Temple and Schur bounds for Ni₂Cu₂ as a cubane

Sites 1, 4 are Ni²⁺ (s = 1); sites 2, 3 are Cu²⁺ (s = 1/2). H = Σ J Sᵢ·Sⱼ over 6 bonds (model values, cm⁻¹):
J = 70 on 1–2
J = 60 on 1–3, 2–4, 3–4
J = 20 on 2–3
J = 8 on 1–4
Bound E(S), the lowest energy of total spin S, and find the ground state's spin.

Bounds are rounded outwards (lower ones down, upper ones up), and the squared elements w and the terms of Schur's sum are rounded up. Errors and differences come from the printed numbers.

With S(…) summing spins, H is H₀ = 8 S₁·S₄ + 20 S₂·S₃ + 60 S(1,4)·S(2,3) plus V = 10 S₁·S₂. If S(1,4) and S(2,3) have spins a and b, H₀ has Kambe's levels ε = −26 a(a+1) − 20 b(b+1) + 30 S(S+1) − 31. Also 10 S₁·S₂ ≥ −10×(1/2)×(1 + 1) = −10.

By Weyl, a sector's nth level is at least its nth ε − 10; ρ is this bound for n = 2. Its first Kambe state has ⟨H⟩ = η ≥ E, where each bond of V adds J × projection factors × the dot product of the groups it joins. V's squared elements w to other states follow from 6j symbols, and only nonzero ones are listed. Temple gives E ≥ η − Σw/(ρ − η) if η < ρ. The Schur complement gives E ≥ L if L < ρ and Σ w/(ε − 10 − L) ≤ η − L.

S = 1, 4 multiplets: (a, b) = (2, 1) at ε = −167, (1, 1) at −63, (1, 0) at −23, (0, 1) at −11.
  η = −167 + 10×(1/2)×(1/2)×(−3) = −174.5, and ρ = −73.
  To (1, 1) at −63: w = 10²×5/48 < 10.42
  To (1, 0) at −23: w = 10²×5/24 < 20.84
  Temple: E ≥ −174.5 − 31.26/101.5 ≥ −174.808.
  Schur: L = −174.75 works, as 10.42/101.75 + 20.84/141.75 ≤ 0.1025 + 0.1471 = 0.2496 ≤ 0.25.

S = 0, 2 multiplets: (a, b) = (1, 1) at ε = −123, (0, 0) at −31.
  η = −123 + 10×(1/2)×(1/2)×(−2) = −128, and ρ = −41.
  To (0, 0) at −31: w = 10²×1/2 = 50
  Temple: E ≥ −128 − 50/87 ≥ −128.575.
  Schur: L = −128.571 works, as 50/87.571 ≤ 0.571 ≤ 0.571.

Diagonalization certifies −174.726574 ≤ E(1) ≤ −174.726573. Errors from that upper end, relative to η − E ≈ −174.5 + 174.726573 = 0.226573, with Schur and Ritz keeping the lowest Kambe states exactly:
  Weyl: ≥ −177 (1003%)
  Temple: ≥ −174.808 (36%)
  1 state: ≥ −174.75 (10%), ≤ −174.5 (100%)
  2 states: ≥ −174.7360 (4.2%), ≤ −174.595 (58%)
  3 states: ≥ −174.726575 (<0.01%), ≤ −174.726561 (<0.01%)
Second-order perturbation theory, −174.5 − 10.42/104 − 20.84/144 ≈ −174.745, is too low by 8.1% of η − E.

For other spins Weyl gives E(2) ≥ −57 from (2, 1), E(3) ≥ 123 from (2, 1). So S = 1 is lowest, by between −128.571 + 174.726573 = 46.155573 and −128 + 174.726574 = 46.726574 cm⁻¹.